Bose–Hubbard model on the ABAB chain at filling 1

Each site of the infinite ABAB chain (sites of two types alternate) holds any number of bosons, n = b†b. An A site (1/2 of all) has 2 neighbours, and a B site has 2 neighbours.
H = −Σ_⟨ij⟩ K_ij + Σ u_i, with K_ij = b_i†b_j + h.c. and u = ¾n(n − 1), to which B sites add (2/3)n.
Bound e, the lowest energy per site at mean density ⟨n⟩ = 1.

Bounds and percentage ranges are rounded outwards (lower ends down, upper ends up), and the tail's coefficients down. Gaps and other percentages come from the printed numbers.

Anderson's bound writes H as a sum of overlapping cluster Hamiltonians h, each at least its lowest level. A chemical potential handles the density: replacing u by v = u + 0.3n shifts e by 0.3. Each h conserves N = Σ n, so small N can be diagonalized (levels at or near the minimum are rounded down, to certified floors). For the tail of large N, h is bounded by a sum of one-site floors, since ±K_ij ≤ n_i + n_j.
A bond, from A to B, has h = −K₁₂ + ½v₁ + ½v₂. On |0, 2⟩, |1, 1⟩, |2, 0⟩ it is [103/60, −√2, 0; −√2, 19/30, −√2; 0, −√2, 1.05]. For N = 0…4 the lowest levels are 0, −0.697, −1.0454, −1.034, −0.66. For whole n the floor is 0.375n² − 1.225n ≥ 0.7n − 2.4 on A and 0.375n² − (107/120)n ≥ 0.7n − 101/60 on B, so h ≥ 0.7N − 49/12, which is at least −0.5834 from N = 5 on. So e ≥ −0.3 − 1.0454 ≥ −1.346.

For the star of bonds around an A site, let h be 0.43u + 0.12n at the centre, plus the mean of 0.19u + 0.38n − 0.62K over its 2 neighbours. For N = 0…5 the lowest levels are 0, −0.257, −0.3528, −0.3531, −0.274, −0.12. For whole n the floor is 0.3225n² − 0.8225n ≥ 0.2n − 0.755 on the centre and 0.07125n² − 0.12792n ≥ 0.2n − 0.37084 on each of 2 tips, so h ≥ 0.2N − 1.49668, which is at least −0.2967 from N = 6 on.
For the star of bonds around a B site, let h be 0.81u + 0.13n at the centre, plus the mean of 0.57u + 0.39n − 1.38K over its 2 neighbours. For N = 0…6 the lowest levels are 0, −0.572, −0.939, −1.1208, −1.119, −0.935, −0.57. For whole n the floor is 0.6075n² − 1.3175n ≥ 0.4n − 1.11 on the centre and 0.21375n² − 0.70875n ≥ 0.4n − 1.4025 on each of 2 tips, so h ≥ 0.4N − 3.915, which is at least −1.115 from N = 7 on.
The stars add up to H with u replaced by u + 0.51n, so e ≥ −0.51 + 1/2 × (−0.3531) + 1/2 × (−1.1208) ≥ −1.247.

Trial states bound e from above. The best Gutzwiller product of one-site states that was found has probabilities P(0), P(1), … ≈ 0.230, 0.482, 0.240, 0.044, 0.004, <0.001, … with |⟨b⟩| = 1.02 on A, and 0.339, 0.462, 0.171, 0.026, 0.002, <0.001, … with |⟨b⟩| = 0.92 on B. From its unrounded amplitudes, on-site energy 0.79 and hopping −1.8837 give e ≤ −1.093. Products of clusters of 2 sites, holding 1/2 of the bonds, give −1.113. Matrix-product states of bond dimension 2, 4, 8 and 12 give −1.154, −1.163, −1.164 and −1.164.

In the table, a cluster's bonds first have equal weights within a class, each with its share of its ends. Then each u, n and bond gets its own weight. The chemical potential is optimized for every entry. Sectors up to the listed N are certified one by one, on symmetric states, which hold the lowest level by Perron–Frobenius. An asterisk means that the tail's floor is reached, so a higher N could do better. Gaps from the reweighted bounds to −1.164 are relative to T = 1.89, the size of the hopping energy in the matrix-product state.
clusters | sites | N ≤ | states in the largest sector | e ≥ (equal) | e ≥ (reweighted) | gap | seconds
bonds | 2 | 24 | 25 | −1.346 | −1.346 | 9.6% | 0.1
stars | 3, 3 | 8 | 25 | −1.256 | −1.247 | 4.4% | 0.3
4 consecutive sites | 4 | 10 | 286 | −1.224 | −1.217 | 2.8% | 0.8
5 consecutive sites | 5, 5 | 13 | 1204 | −1.208 | −1.197 | 1.7% | 2
6 consecutive sites | 6 | 15 | 15504 | −1.199 | −1.189 | 1.3% | 10
7 consecutive sites | 7, 7 | 17 | 50556 | −1.193 | −1.182* | 0.95% | 33

For the 7 consecutive sites, leaving the weights of n, of u or of the bonds unoptimized gives −1.183, −1.190 or −1.190. With all weights free, also making equivalent sites agree on every P(n) up to n = 4 adds nothing visible. Thus −1.182 ≤ e ≤ −1.164, and the Gutzwiller bound is too high by 3.7% to 4.8% of T.

With the hopping scaled by s, using reweighted 5 consecutive sites:
s | e ≥ | Gutzwiller e ≤ | its largest |⟨b⟩|
1/4 | 0.139 | 0.203 | 0.86
1/2 | −0.269 | −0.186 | 0.98
3/4 | −0.724 | −0.629 | 1.01
5/4 | −1.678 | −1.569 | 1.02
3/2 | −2.164 | −2.050 | 1.02
2 | −3.144 | −3.025 | 1.02
As e is concave in s, the true hopping energy at s = 1 is at least (−3.144 + 1.164)/1 = −1.98 and at most (−1.164 + 0.269)/0.5 = −1.79.